¹⁵N in the p1/2–s1/2–d5/2 shell model with a Gaussian force, spin 1/2

¹⁵N is modelled as one proton and two neutrons outside an inert ¹²C core, in the finite basis of the orbits 0p1/2, 1s1/2 and 0d5/2 at ε = 0, 3.1 and 3.9 MeV. They interact only through the force v exp(−r₁₂²/(0.6 b)²), for oscillator orbitals of length b, with v = −60, −60, 12 and 12 MeV in triplet-even, singlet-even, triplet-odd and singlet-odd states. Bound E, the lowest of the 15 levels with spin I = 1/2 and either parity.

Bounds are rounded outwards (lower ones down, upper ones up). Gaps come from the printed numbers.

Diagonal elements of the interaction V, in MeV:
p1/2–p1/2, J = 0, 1: −1.18, −1.47
p1/2–s1/2, J = 0, 1: −1.64, −1.05 (T = 0) and 0.15, −0.45 (T = 1)
p1/2–d5/2, J = 2, 3: −1.72, −1.21 (T = 0) and 0.10, −0.86 (T = 1)
s1/2–s1/2, J = 0, 1: −1.68, −1.68
s1/2–d5/2, J = 2, 3: −0.43, −1.19 (T = 0) and −0.68, 0.09 (T = 1)
d5/2–d5/2, J = 0…5: −1.99, −1.05, −0.47, −0.71, −0.23, −1.36
Between J = 0 pairs in p1/2, s1/2, d5/2, V ≈ [−1.18, −0.46, −1.42; −0.46, −1.68, −0.66; −1.42, −0.66, −1.99].

Average over all determinants of protons (p1/2)¹, neutrons (p1/2)². Pair counts times means of the unrounded V, isospin 0 then 1, are 1.5·(−1.470) + 1.5·(−1.179) for p1/2–p1/2. With Σε = 0, this centroid, taken without regard to spin, is −3.97.

H is the sum over 3 pairs of V + (ε₁ + ε₂)/2, whose lowest eigenvalues, with their (J, T), are at least −1.869 (0⁺, 1), −1.615 (1⁺, 0), −0.095 (0⁻, 0) and 0.225 (2⁻, 0). So E ≥ 3·(−1.869) ≥ −5.61.

Minimizing ⟨H⟩ over two-body density matrices that obey necessary conditions gives a lower bound. Coupled to good angular momentum, the matrix has 30 entries, with ⟨I²⟩ = 3/4 and ⟨T²⟩ ≥ 3/4. D, Q and G require ⟨O†O⟩ ≥ 0 for O = aa, a†a† and a†a, and T1 and T2 require ⟨O†O + OO†⟩ ≥ 0 for a†a†a† and a†a†a, in blocks labelled by the rank, parity and isospin of O. Where a row's optimum clearly violates a block not yet imposed, one is named.
conditions | blocks, largest size | E ≥ | gap | violated eigenvalue | time
D | 16, 3 | −4.911 | 11% | G(1⁻, 0): −0.018 | 20 ms
DQ | 32, 3 | −4.911 | 11% | G(1⁻, 0): −0.018 | 30 ms
DG | 36, 3 | −4.675 | 3.8% | T2(3/2⁻, 1/2): −0.0022 | 40 ms
DQG | 52, 3 | −4.675 | 3.8% | T2(3/2⁻, 1/2): −0.0022 | 50 ms
+T1 | 75, 8 | −4.675 | 3.8% | T2(3/2⁻, 1/2): −0.0022 | 90 ms
+T2 | 102, 24 | −4.616 | 2.1% | – | 0.3 s
From above, diagonalization in the better parity sector (33 states, 10 ms) gives −4.543. So −4.616 ≤ E ≤ −4.543 MeV, with the lower bound from the +T2 row, whose own certificate isn't printed. Gaps to that upper bound are shares of 3.43 MeV, the depth of V's lowest eigenvalue.

In the trial state, the DQG certificate's squares make up its gap of 0.132 MeV (D 63%, G 37%). Of its 20 G blocks, these matter most. Listed, from unrounded values, are the lowest eigenvalue at the DQ optimum, the MeV lost if the block is dropped, its squares' value in the trial state, and the main transitions in its leading square.
block | eigenvalue | loss | value | transitions
(3⁻, 0) | −0.01 | 0.090 | 0.04 | 97% d5/2→p1/2
(2⁺, 0) | −0.01 | 0.028 | 0.01 | 60% s1/2→d5/2, 40% d5/2→s1/2
(1⁻, 0) | −0.02 | 0.0086 | 0.005 | 98% s1/2→p1/2

The orbits' occupations (uncertified), and the number of pairs in the fullest J = 0 isotriplet:
optimum | p1/2 | s1/2 | d5/2 | pairs
DQ | 2.74 | 0.07 | 0.20 | 1.50
DQG | 2.80 | 0.03 | 0.16 | 1.50
+T1 | 2.80 | 0.03 | 0.16 | 1.50
+T2 | 2.82 | 0.03 | 0.15 | 1.50
diagonalization | 2.85 | 0.02 | 0.12 | 1.45

The lowest level of each of these spins, with the same H, has these two lower bounds and upper bound:
I | DQG | +T2 | E ≤
1/2 | −4.68 | −4.62 | −4.54
3/2 | −4.21 | −3.90 | 0.37
5/2 | −2.90 | −2.61 | −0.32
7/2 | −0.99 | −0.78 | 0.48
9/2 | 1.46 | 1.59 | 5.08
11/2 | 4.47 | 4.53 | 4.54
13/2 | 9.31 | 9.31 | 9.32
Above the I = 1/2 level, I = 5/2 lies at 1.93 to 4.30, I = 3/2 lies at 0.64 to 4.99 and I = 7/2 lies at 3.76 to 5.10 MeV, and I = 9/2, 11/2 and 13/2 lie above it too.